The best shape of cluster for the ionic Hubbard model on the stacked honeycomb lattice at n = 7/8

Spin-½ electrons move on an infinite three-dimensional lattice with sites A, B, C and D in each cell. Each cell's bonds, with the far end's cell offset in brackets, are of two types:
  α: A–B, C–D, B–A(1,0,0), D–C(1,0,0), B–A(1,−1,0), D–C(1,−1,0), with t = 1
  β (between layers): A–C, B–D, C–A(0,0,1), D–B(0,0,1), with t = 0.5
Each site has five bonds.

  H = −Σ_bonds t T_ij + Σ_sites [U d_i + ε n_i],

with T_ij = Σ_σ (c†_iσ c_jσ + h.c.), n_i = n_i↑ + n_i↓ and d_i = n_i↑ n_i↓. Here U = 1; ε = −2 on A and D; ε = 2 on B and C. There are n = 7/8 electrons per site, or 7/2 per cell, and e is the ground-state energy per site.

Which of these clusters of six sites gives the highest lower bound on e? Sites are named by position, so B100 is site B of cell (1,0,0).
  (a) A000 B000 D000 B001 D001 B002
  (b) A010 B010 C010 A011 C011 A100
  (c) B010 C010 D010 B011 D011 C100
  (d) B001 D010 A100 C100 A101 B101
  (e) B010 C010 D010 B011 C100 C110
  (f) B000 C000 D000 A001 B001 C001
  (g) A010 B010 C010 D010 A100 A110
  (h) A000 B000 C000 D000 A001 B001
  (i) A010 B010 C010 D010 A100 C100

Bounds are rounded outwards (lower ones down, upper ones up). Gaps come from the printed numbers.

Averaging a ground state over the lattice's symmetries keeps its energy and gives equivalent terms equal means. The equivalent sites are A ~ D and B ~ C. So if a cluster operator h has the same total coefficient, for each type of term, as one cell of H − μ Σ n_i, then 4e − 3.5μ = ⟨h⟩, which is at least the lowest level λ of h over all sectors of particle number and Sᶻ. Each bound has its own best μ, and a cluster's means refer to a mixture of the lowest states of h with the right density. A cell has six α bonds and four β bonds, so with the sites numbered as listed, equal weights are:
cluster | bonds | shape | weight of a bond (α, β) | of a site (A, B)
(a) | α 12, β 23 34 45 56 | path | 6, 1 | 2/3, 2/3
(b) | α 12 26, β 13 34 45 | path | 3, 4/3 | 2/3, 2/3
(c) | α 23 36, β 13 34 45 | tree | 3, 4/3 | 1, 1/2
(d) | α 15 24 56, β 34 45 | tree | 2, 2 | 2/3, 2/3
(e) | α 23 35 36, β 13 34 | star | 2, 2 | 2, 2/5
(f) | α 23 45, β 13 24 35 46 | 4-ring, two dangling sites | 3, 1 | 1, 1/2
(g) | α 12 25 26 34, β 13 24 | 4-ring, two dangling sites | 3/2, 2 | 1/2, 1
(h) | α 12 34 56, β 13 24 35 46 | two 4-rings | 2, 1 | 2/3, 2/3
(i) | α 12 25 34 46, β 13 24 56 | two 4-rings | 3/2, 4/3 | 2/3, 2/3

Upper bounds come from trial states. Uncorrelated sites, filled at random so as to minimize just the on-site terms, have energy −1.375. A Hartree–Fock state (local spins up to 0.13, a net spin of 0.06 per site) gives e ≤ −2.1304. Separate rods holding 7/10 of the bonds, in matrix-product states of bond dimension 50, give e ≤ −1.9673. A gap is the distance from a lower bound to −2.1304, relative to the energy −1.375 + 2.1304 = 0.7554 gained over the uncorrelated sites.

Each bound is at its best μ. N lists the particle numbers in one optimal mixture, with uncertified probabilities.
cluster | equal weights | optimized weights | gap | N | seconds
(a) | −4.0218 | −3.2018 | 142% | 4 (0.299), 5 (0.392), 6 (0.187), 8 (0.119), others (0.003) | 1
(b) | −3.2284 | −2.9172 | 104% | 5 (0.75), 6 (0.25) | 0.4
(c) | −3.2775 | −2.9140 | 104% | 2 (0.03), 3 (0.24), 4 (0.53), 5 (0.19), 6 (0.01) | 0.4
(d) | −3.0959 | −2.9441 | 108% | 4 (0.12), 5 (0.51), 6 (0.37) | 0.3
(e) | −2.6316 | −2.6314 | 66% | 2 (0.854), 3 (0.142), others (0.004) | 0.2
(f) | −3.6005 | −3.0599 | 123% | 3 (0.061), 4 (0.657), 5 (0.178), 6 (0.085), 7 (0.016), others (0.003) | 0.4
(g) | −2.5290 | −2.3406 | 28% | 6 (0.838), 7 (0.046), 8 (0.116) | 0.6
(h) | −3.0561 | −3.0426 | 121% | 5 (0.75), 6 (0.25) | 0.3
(i) | −2.7465 | −2.5705 | 58% | 4 (0.206), 5 (0.337), 6 (0.457) | 0.3

Cluster (g) is best either way. More bonds do not settle it: (h) has 7, against 6 in (g). Reweighting helps (a) most, by 0.8200.

The weights of (a), at μ = −2.06, round to
  h = −6 T_12 − 2 T_23 + 2.24 d_1 − 0.24 d_3 + 2 d_2 + 0.33 n_1 − 0.21 n_3 + 8.12 n_2.
With 0, 1, 2, … electrons the lowest levels are about 0.00, −3.25, −5.592, −5.597, −5.600, −5.600, −5.600, −5.600, −5.600, −5.600, −5.600, 6.83, 20.48. The proved minimum gives e ≥ [−5.6003 − 2.06 × 3.5]/4 ≥ −3.2026. A separate certificate, not shown, has less rounded coefficients, and its own minimum over all particle numbers gives −3.2018.

The weights of (i), at μ = −1.41, round to
  h = −5.53(T_12 + T_25)/2 − 0.47(T_34 + T_46)/2 − 0.46(T_13 + T_56)/2 − 1.54 T_24 + 1.54(d_1 + d_5)/2 + 0.46 d_4 + 1.9 d_2 + 0.1(d_3 + d_6)/2 − 0.94(n_1 + n_5)/2 − 0.24 n_4 + 6.15 n_2 + 0.67(n_3 + n_6)/2.
The levels are about 0.00, −2.52, −4.80, −5.09, −5.349, −5.346, −5.347, −4.85, −4.34, −3.79, −3.22, 5.39, 15.28. The proved minimum gives e ≥ [−5.3489 − 1.41 × 3.5]/4 ≥ −2.5710. A separate certificate with less rounded coefficients gives −2.5705.

For (g), at μ = −1.07, h is the sum over rows of the coefficient times the average of the operators.
operators | equal share | mean at equal shares (uncertified) | optimized coefficient, rounded
T_ij on α bonds, total −6:
  T_12 | 1/4 | 0.82 | −2.03
  T_25, T_26 | 1/2 | 0.96 | −3.88
  T_34 | 1/4 | 1.17 | −0.09
T_ij on β bonds, total −2:
  T_13 | 1/2 | 0.64 | −0.09
  T_24 | 1/2 | 0.43 | −1.91
d_i on A and D, total 2:
  d_1 | 1/4 | 0.40 | 0.74
  d_4 | 1/4 | 0.60 | 0.53
  d_5, d_6 | 1/2 | 0.35 | 0.73
d_i on B and C, total 2:
  d_2 | 1/2 | 0.05 | 2.13
  d_3 | 1/2 | 0.02 | −0.13
n_i on A and D, total −1.86:
  n_1 | 1/4 | 1.36 | −0.68
  n_4 | 1/4 | 1.56 | −0.5
  n_5, n_6 | 1/2 | 1.31 | −0.68
n_i on B and C, total 6.14:
  n_2 | 1/2 | 0.45 | 6.02
  n_3 | 1/2 | 0.28 | 0.12
The levels are about 0.00, −2.32, −4.49, −4.96, −5.31, −5.57, −5.617, −5.616, −5.621, −5.49, −5.40, 2.83, 12.56. The proved minimum gives e ≥ [−5.6208 − 1.07 × 3.5]/4 ≥ −2.3415. A separate certificate with less rounded coefficients gives −2.3406. Equal weights let ⟨T_34⟩ exceed ⟨T_12⟩ by 0.35, and the optimum brings both to about 0.78.

The gap 0.2102 of (g) splits among the terms of H by the difference of their uncertified means:
term | coefficient per site | mean in the bound | in the best trial state | part of the gap
T_ij on α bonds | −1.5 | 0.779 | 0.684 | 0.143
T_ij on β bonds | −0.5 | 0.733 | 0.293 | 0.220
d_i on A and D | 0.5 | 0.418 | 0.540 | 0.061
d_i on B and C | 0.5 | 0.028 | 0.017 | −0.006
n_i on A and D | −1 | 1.389 | 1.493 | −0.104
n_i on B and C | 1 | 0.361 | 0.257 | −0.104

Two shapes can share H, each adding its own λ. Pairing (g) with (a), (b), (c), (d), (e), (f), (h) or (i) gains nothing at this precision.

Result: −2.3406 ≤ e ≤ −2.1304, a gap of 28%. The lower bound comes from the separate certificate for cluster (g).

With U set to zero, the optimized bounds become (a) −3.4255, (b) −3.1535, (c) −3.2198, (d) −3.2180, (e) −2.9725, (f) −3.2968, (g) −2.5785, (h) −3.2767 and (i) −2.8146, so the lead is unchanged.